The saturation field of a Heisenberg magnet on a graph of six sites and ten bonds

Site i has spin sᵢ and spin vector Sᵢ (ħ = 1). When −BΣᵢ Sᵢᶻ is added, the fully polarized state is a ground state exactly when B ≥ B*. Enclose B* for
  (a) H = 4S₁·S₂ + S₁·S₃ + S₂·S₄ + S₂·S₅ + S₃·S₄ + S₃·S₅ + 4S₃·S₆ + 4S₄·S₅ + 2S₄·S₆ + 2S₅·S₆, with all spins 3/2
  (b) H = S₁·S₂ + S₁·S₃ + S₂·S₄ + S₂·S₅ + S₃·S₄ + S₃·S₅ + S₃·S₆ + S₄·S₅ + S₄·S₆ + S₅·S₆, with spin 1/2 on sites 1, 2, 4, 5 and 6; 1 on site 3
  (c) H = 4S₁·S₂ + 4S₁·S₃ + 4S₂·S₄ + 4S₂·S₅ + S₃·S₄ + S₃·S₅ + 4S₃·S₆ + 3S₄·S₅ + 3S₄·S₆ + 3S₅·S₆, with all spins 1/2
  (d) H = S₁·S₂ + S₁·S₃ + S₂·S₄ + S₂·S₅ + S₃·S₄ + S₃·S₅ + S₃·S₆ + S₄·S₅ + S₄·S₆ + S₅·S₆, with spin 1/2 on sites 1 and 2; 1 on sites 3, 4, 5 and 6

Bounds are rounded outwards (lower ones down, upper ones up). Percentages come from the rounded numbers as printed.

(a) Put nᵢ = sᵢ − Sᵢᶻ ≥ 0 and let J be the couplings. Counted from the polarized state, the energy is Σ Jnᵢnⱼ + Σ (B − Σⱼ Jsⱼ)nᵢ plus the transverse exchange. With |A|² = A†A, that exchange is the cross part of W/2, where
  W = (1/7)|7S₁⁺ + 4S₂⁺ + S₃⁺|² + |2S₃⁺ + S₄⁺ + S₅⁺ + 2S₆⁺|² + (1/3)|S₂⁺ − S₃⁺ + 3S₄⁺ + 3S₅⁺|² + (1/231)|−5S₂⁺ + 11S₃⁺|² + (36/11)|S₂⁺|².
The rest of W is Σ κᵢSᵢ⁻Sᵢ⁺, and Sᵢ⁻Sᵢ⁺ = nᵢ(2sᵢ + 1 − nᵢ) ≤ 2sᵢnᵢ. Both W and Σ Jnᵢnⱼ are nonnegative and can be dropped. So no number of flips lowers the energy once B ≥ Σⱼ Jsⱼ + κᵢsᵢ at every site:
site | Σⱼ Jsⱼ | κᵢ | field
1 | 15/2 | 7 | 18
2 | 9 | 16/7 + 1/3 + 25/231 + 36/11 = 6 | 18
3 | 21/2 | 1/7 + 4 + 1/3 + 11/21 = 5 | 18
4 | 12 | 1 + 3 = 4 | 18
5 | 12 | 1 + 3 = 4 | 18
6 | 12 | 4 | 18
So B* ≤ 18.

One magnon, made by Σ uᵢSᵢ⁻, lowers the energy if B < Σ Jsᵢsⱼ(uᵢ − uⱼ)²/Σ sᵢuᵢ². With u = (0, 0, 0, 1, −1, 0),
  B* ≥ [18·1² + 9·2²]/[3·1²] = 18. The bounds meet, so B* = 18.

(b) Now
  W = (1/4)|4S₁⁺ + S₂⁺ + S₃⁺|² + (1/3)|S₃⁺ + S₄⁺ + S₅⁺ + 3S₆⁺|² + (1/15)|3S₂⁺ + 2S₃⁺ + 5S₄⁺ + 2S₅⁺|² + (1/35)|3S₂⁺ + 2S₃⁺ + 7S₅⁺|² + (1/420)|−23S₂⁺ + 15S₃⁺|² + (49/30)|S₂⁺|².
It is enough that B reach these fields:
site | Σⱼ Jsⱼ | κᵢ | field
1 | 3/2 | 4 | 7/2
2 | 3/2 | 1/4 + 3/5 + 9/35 + 529/420 + 49/30 = 4 | 7/2
3 | 2 | 1/4 + 1/3 + 4/15 + 4/35 + 15/28 = 3/2 | 7/2
4 | 5/2 | 1/3 + 5/3 = 2 | 7/2
5 | 5/2 | 1/3 + 4/15 + 7/5 = 2 | 7/2
6 | 2 | 3 | 7/2
So B* ≤ 7/2.

With u = (−2, 2, 3, −3, −3, 0),
  B* ≥ [(1/4)·4² + 5² + 6² + 3²]/[2² + 2·3²] = 37/11 ≥ 3.3636.

Hence 3.3636 ≤ B* ≤ 3.5, a gap of 4.1% of the lower bound. Numerically (uncertified) B* ≈ 3.3660, so the upper bound has 98% of the slack.

(c) Now
  W = (2/5)|5S₁⁺ + 2S₂⁺ + 2S₃⁺|² + (1/8)|4S₃⁺ + 3S₄⁺ + 3S₅⁺ + 8S₆⁺|² + (2/55)|11S₂⁺ − 4S₃⁺ + 10S₄⁺ + 10S₅⁺|² + (21/88)|4S₃⁺ + S₄⁺ + S₅⁺|² + 2|S₄⁺ − S₅⁺|².
It is enough that B reach these fields:
site | Σⱼ Jsⱼ | κᵢ | field
1 | 4 | 10 | 9
2 | 6 | 8/5 + 22/5 = 6 | 9
3 | 5 | 8/5 + 2 + 32/55 + 42/11 = 8 | 9
4 | 11/2 | 9/8 + 40/11 + 21/88 + 2 = 7 | 9
5 | 11/2 | 9/8 + 40/11 + 21/88 + 2 = 7 | 9
6 | 5 | 8 | 9
So B* ≤ 9.

With u = (−2, 4, 1, −2, −2, 1),
  B* ≥ [3·6² + 3·3²]/[(3/2)·2² + (1/2)·4² + 1²] = 9. The bounds meet, so B* = 9.

(d) Now
  W = (1/7)|7S₁⁺ + S₂⁺ + S₃⁺|² + (1/2)|S₃⁺ + S₄⁺ + S₅⁺ + 2S₆⁺|² + (1/4)|2S₂⁺ + S₃⁺ + 2S₄⁺ + S₅⁺|² + (1/12)|2S₂⁺ + S₃⁺ + 3S₅⁺|² + (1/231)|−17S₂⁺ + 11S₃⁺|² + (25/11)|S₂⁺|².
It is enough that B reach these fields:
site | Σⱼ Jsⱼ | κᵢ | field
1 | 3/2 | 7 | 5
2 | 5/2 | 1/7 + 1 + 1/3 + 289/231 + 25/11 = 5 | 5
3 | 7/2 | 1/7 + 1/2 + 1/4 + 1/12 + 11/21 = 3/2 | 5
4 | 7/2 | 1/2 + 1 = 3/2 | 5
5 | 7/2 | 1/2 + 1/4 + 3/4 = 3/2 | 5
6 | 3 | 2 | 5
So B* ≤ 5.

With u = (−2, 3, 5, −3, −3, 1),
  B* ≥ [(1/4)·5² + (1/2)·7² + 6² + 2·8² + 3·4²]/[(1/2)·2² + (5/2)·3² + 5² + 1²] = 971/202 ≥ 4.8069.

Hence 4.8069 ≤ B* ≤ 5, a gap of 4.0% of the lower bound. Numerically B* ≈ 4.8149, so the upper bound has 96% of the slack.